Rotating before bounding: the transverse-field Ising model on a triangle with a tail

Each site has a spin ½ with Pauli matrices X, Y, Z, and a string is a product of these. Enclose the lowest eigenvalue E₀ of
  H = 2Z₁Z₂ − Z₁Z₃ − Z₂Z₃ − 3Z₃Z₄ − 2X₁ − 2X₂ − 4X₃ − 4X₄

Bounds, including intermediate ones, are rounded outwards (lower ones down, upper ones up). Percentages come from the rounded numbers as printed.

A sum Σ aP of mutually anticommuting strings squares to Σ a², so it is at least −√(Σ a²). Splitting the terms into such groups,
  −2X₁ + 2Z₁Z₂ ≥ −√(4 + 4) = −2√2
  −2X₂ − Z₂Z₃ ≥ −√(4 + 1) = −√5
  −4X₃ − Z₁Z₃ ≥ −√(16 + 1) = −√17
  −4X₄ − 3Z₃Z₄ ≥ −√(16 + 9) = −5
and E₀ ≥ −5 − 2√2 − √5 − √17 ≥ −14.1877.

A unitary U = exp(iθG/2) keeps the spectrum but changes this bound, so G and θ can be chosen to improve it. A string P that anticommutes with G becomes U†PU = cP + i·sPG, where c = cos θ and s = sin θ. G = Y₃Z₄ with c = 0.6, s = 0.8 sends
  −Z₁Z₃ → −0.6Z₁Z₃ − 0.8Z₁X₃Z₄, −Z₂Z₃ → −0.6Z₂Z₃ − 0.8Z₂X₃Z₄, −3Z₃Z₄ → −1.8Z₃Z₄ − 2.4X₃, −4X₃ → −2.4X₃ + 3.2Z₃Z₄, −4X₄ → −2.4X₄ − 3.2Y₃Y₄
and gives H′ = 2Z₁Z₂ − 0.6Z₁Z₃ − 0.8Z₁X₃Z₄ − 0.6Z₂Z₃ − 0.8Z₂X₃Z₄ + 1.4Z₃Z₄ − 4.8X₃ − 2X₁ − 2X₂ − 2.4X₄ − 3.2Y₃Y₄.
G = Y₁Z₂ with c = 0.6, s = −0.8 sends
  2Z₁Z₂ → 1.2Z₁Z₂ − 1.6X₁, −0.6Z₁Z₃ → −0.36Z₁Z₃ + 0.48X₁Z₂Z₃, −0.8Z₁X₃Z₄ → −0.48Z₁X₃Z₄ + 0.64X₁Z₂X₃Z₄, −2X₁ → −1.2X₁ − 1.6Z₁Z₂, −2X₂ → −1.2X₂ + 1.6Y₁Y₂
and gives H″ = −0.4Z₁Z₂ − 2.8X₁ − 0.36Z₁Z₃ + 0.48X₁Z₂Z₃ − 0.48Z₁X₃Z₄ + 0.64X₁Z₂X₃Z₄ − 0.6Z₂Z₃ − 0.8Z₂X₃Z₄ + 1.4Z₃Z₄ − 4.8X₃ − 1.2X₂ + 1.6Y₁Y₂ − 2.4X₄ − 3.2Y₃Y₄.

Grouping again,
  −2.8X₁ + 1.6Y₁Y₂ − 0.36Z₁Z₃ − 0.48Z₁X₃Z₄ ≥ −3.281
  −1.2X₂ − 0.4Z₁Z₂ + 0.48X₁Z₂Z₃ + 0.64X₁Z₂X₃Z₄ ≥ −1.497
  −4.8X₃ − 0.6Z₂Z₃ − 3.2Y₃Y₄ ≥ −5.8
  −2.4X₄ − 0.8Z₂X₃Z₄ + 1.4Z₃Z₄ ≥ −2.892
so E₀ ≥ −13.47.

For an upper bound, use the original H and take these blocks side by side (unnormalized, with Z = 1 on ↑):
  2|↑↑⟩ + 3|↑↓⟩ + 3|↓↑⟩ + 2|↓↓⟩ on sites 1 and 2, with ⟨X₁⟩ = ⟨X₂⟩ = 12/13, ⟨Z₁⟩ = ⟨Z₂⟩ = 0, ⟨Z₁Z₂⟩ = −5/13
  3|↑↑⟩ + 2|↑↓⟩ + 2|↓↑⟩ + 3|↓↓⟩ on sites 3 and 4, with ⟨X₃⟩ = ⟨X₄⟩ = 12/13, ⟨Z₃⟩ = 0, ⟨Z₃Z₄⟩ = 5/13
A term's mean is the product of its parts' means in the blocks. This gives ⟨H⟩ = 2·(−5/13) − 3·(5/13) − 2·(12/13) − 2·(12/13) − 4·(12/13) − 4·(12/13) = −13.

Hence −13.47 ≤ E₀ ≤ −13, a gap of 3.6% of the trial energy's depth below the spectrum's mean (at 0). Numerically (uncertified) E₀ ≈ −13.0997, so the lower bound has 79% of the slack.